Weighted Anderson clusters for the spin-(½, 1, ½) Heisenberg ladder with decorated rungs

Each cell n ∈ ℤ has spins aₙ, bₙ and cₙ of lengths ½, 1 and ½ (ħ = 1), and

H = Σₙ [aₙ·aₙ₊₁ + cₙ·cₙ₊₁ + 2 (aₙ·bₙ + bₙ·cₙ)].

Bound the ground-state energy per cell, e, by sharing each coupling among its copies in a finite cluster, equally and then optimally.

Gaps and percentage ranges come from the printed, rounded bounds, and the ranges are rounded outwards (lower ends down, upper ends up).

If the translates of K add up to H, then e is at least K's lowest level. All bounds are verified and rounded outwards. On the consecutive sites c₁, a₂, b₂, c₂, a₃ (written c₁…a₃), equal shares give

K = a₂·a₃ + c₁·c₂ + 2 (a₂·b₂ + b₂·c₂).

The sectors of K begin at −4.062 for total spin 0 (3 multiplets), −4.221 for 1 (6), −1.803 for 2 (4) and 2.5 for 3 (1). The lowest is a root of 16λ⁴ + 80λ³ − 228λ − 25. So e ≥ −4.221.

On a₁…a₃, equal shares give

K = (1/2) (a₁·a₂ + a₂·a₃) + c₁·c₂ + a₁·b₁ + a₂·b₂ + b₁·c₁ + b₂·c₂.

The sectors of K begin at −4.179 for total spin ½ (19 multiplets), −3.439 for 3/2 (24), −2.110 for 5/2 (16), −0.026 for 7/2 (6) and 2.5 for 9/2 (1). So e ≥ −4.179.

The lowest multiplet has ⟨a₁·a₂⟩ = −0.13 and ⟨a₂·a₃⟩ = −0.20; ⟨a₁·b₁⟩ = −0.982 and ⟨a₂·b₂⟩ = −0.936; ⟨b₁·c₁⟩ = −0.943 and ⟨b₂·c₂⟩ = −0.940. To first order, moving part of a positive coupling to a copy with a higher mean raises the level. Optimizing and rounding gives

K = 0.5 a₁·a₂ + 0.5 a₂·a₃ + c₁·c₂ + 0.25 a₁·b₁ + 1.75 a₂·b₂ + 0.5 b₁·c₁ + 1.5 b₂·c₂.

The sectors of K begin at −4.161001 for total spin ½, −3.870 for 3/2, −3.157 for 5/2, −1.076 for 7/2 and 2.5 for 9/2. So e ≥ −4.16101. This cluster's −4.161 in the table below uses the shares before rounding.

Matrix-product states of bond dimension χ give e ≤ −4.005 (χ = 2), −4.050 (χ = 4), −4.1018 (χ = 8) and −4.1028 (χ = 16 to 48). For 9 of the 18 clusters tried, picked by their results, the table has the lower bound with equal shares, that level's total spin, and the bound with optimized shares. A gap is the distance to −4.1028 as a fraction of |e| ≈ 4.1028.

cluster | spins | states | equal shares | total spin | gap | optimized | gap | time
c₁…a₃ | 5 | 48 | −4.221 | 1 | 2.9% | −4.221 | 2.9% | 0.01 s
a₁…c₂ | 6 | 144 | −4.221 | 0 | 2.9% | −4.221 | 2.9% | 0.02 s
a₁…a₃ | 7 | 288 | −4.179 | ½ | 1.9% | −4.161 | 1.4% | 0.04 s
c₁…a₄ | 8 | 576 | −4.166 | 0 | 1.5% | −4.139 | 0.88% | 0.07 s
a₁…c₃ | 9 | 1728 | −4.160 | 0 | 1.4% | −4.120 | 0.42% | 0.3 s
a₁…a₄ | 10 | 3456 | −4.144 | ½ | 1.0% | −4.114 | 0.27% | 0.2 s
c₁…c₄ | 10 | 3456 | −4.144 | ½ | 1.0% | −4.114 | 0.27% | 0.2 s
b₁…b₄ | 10 | 5184 | −4.152 | 0 | 1.2% | −4.128 | 0.61% | 0.3 s
c₁…a₅ | 11 | 6912 | −4.133 | 1 | 0.74% | −4.1112 | 0.20% | 0.4 s

So −4.1112 ≤ e ≤ −4.1028. The lower bound comes from the row c₁…a₅, whose shares are listed below. Optimized, a₁…c₃ already beats the −4.133 of eleven spins with equal shares. The cluster b₁…b₄, which cuts a₁·a₂, c₀·c₁, a₁·b₁ on the left and a₄·a₅, c₃·c₄, b₄·c₄ on the right, leaves an optimized gap of 0.0252, which is 2.3 times the 0.0112 of a₁…a₄, which cuts a₀·a₁, c₀·c₁ on the left and a₄·a₅, c₃·c₄, a₄·b₄ on the right. On a₁…c₃ optimizing gains 0.040. With the rest kept equal, reweighting aₙ·aₙ₊₁ and cₙ·cₙ₊₁ alone recovers under 0.1% of the unrounded gain; aₙ·bₙ and bₙ·cₙ alone, over 99.9%.

On c₁…a₅, the rounded shares below, listed from left to right, prove e ≥ −4.1112. At the optimum, some state of the lowest level gives all copies of a term one mean. The means are uncertified.

term | copies' means at equal shares | new shares | common mean at the optimum | trial state
aₙ·aₙ₊₁ | −0.11, −0.11, −0.20 | 0.4, 0.49, 0.11 | −0.119 | −0.106
cₙ·cₙ₊₁ | −0.20, −0.11, −0.11 | 0.11, 0.49, 0.4 | −0.119 | −0.106
aₙ·bₙ | −0.98, −0.97, −0.94 | 0.16, 1.45, 0.39 | −0.968 | −0.973
bₙ·cₙ | −0.94, −0.97, −0.98 | 0.4, 1.44, 0.16 | −0.968 | −0.973

The classical energy is −2.5, so fluctuations deepen it by 64.1 to 64.5%. Linear spin-wave theory gives −3.7243, above [−4.1112, −4.1028].

With coupling J on aₙ·bₙ and bₙ·cₙ, the cluster a₁…a₃ has these rounded best shares. The upper bounds use χ ≤ 16.

J | equal-share bound | shares of aₙ·aₙ₊₁ | aₙ·bₙ | bₙ·cₙ | e ≥ | e ≤
0.5 | −1.660 | 0.5, 0.5 | 0, 0.5 | 0.25, 0.25 | −1.622 | −1.391
1 | −2.378 | 0.5, 0.5 | 0.1, 0.9 | 0.3, 0.7 | −2.349 | −2.213
3 | −6.114 | 0.5, 0.5 | 0.25, 2.75 | 0.75, 2.25 | −6.102 | −6.066
4 | −8.083 | 0.5, 0.5 | 0.25, 3.75 | 0.75, 3.25 | −8.074 | −8.049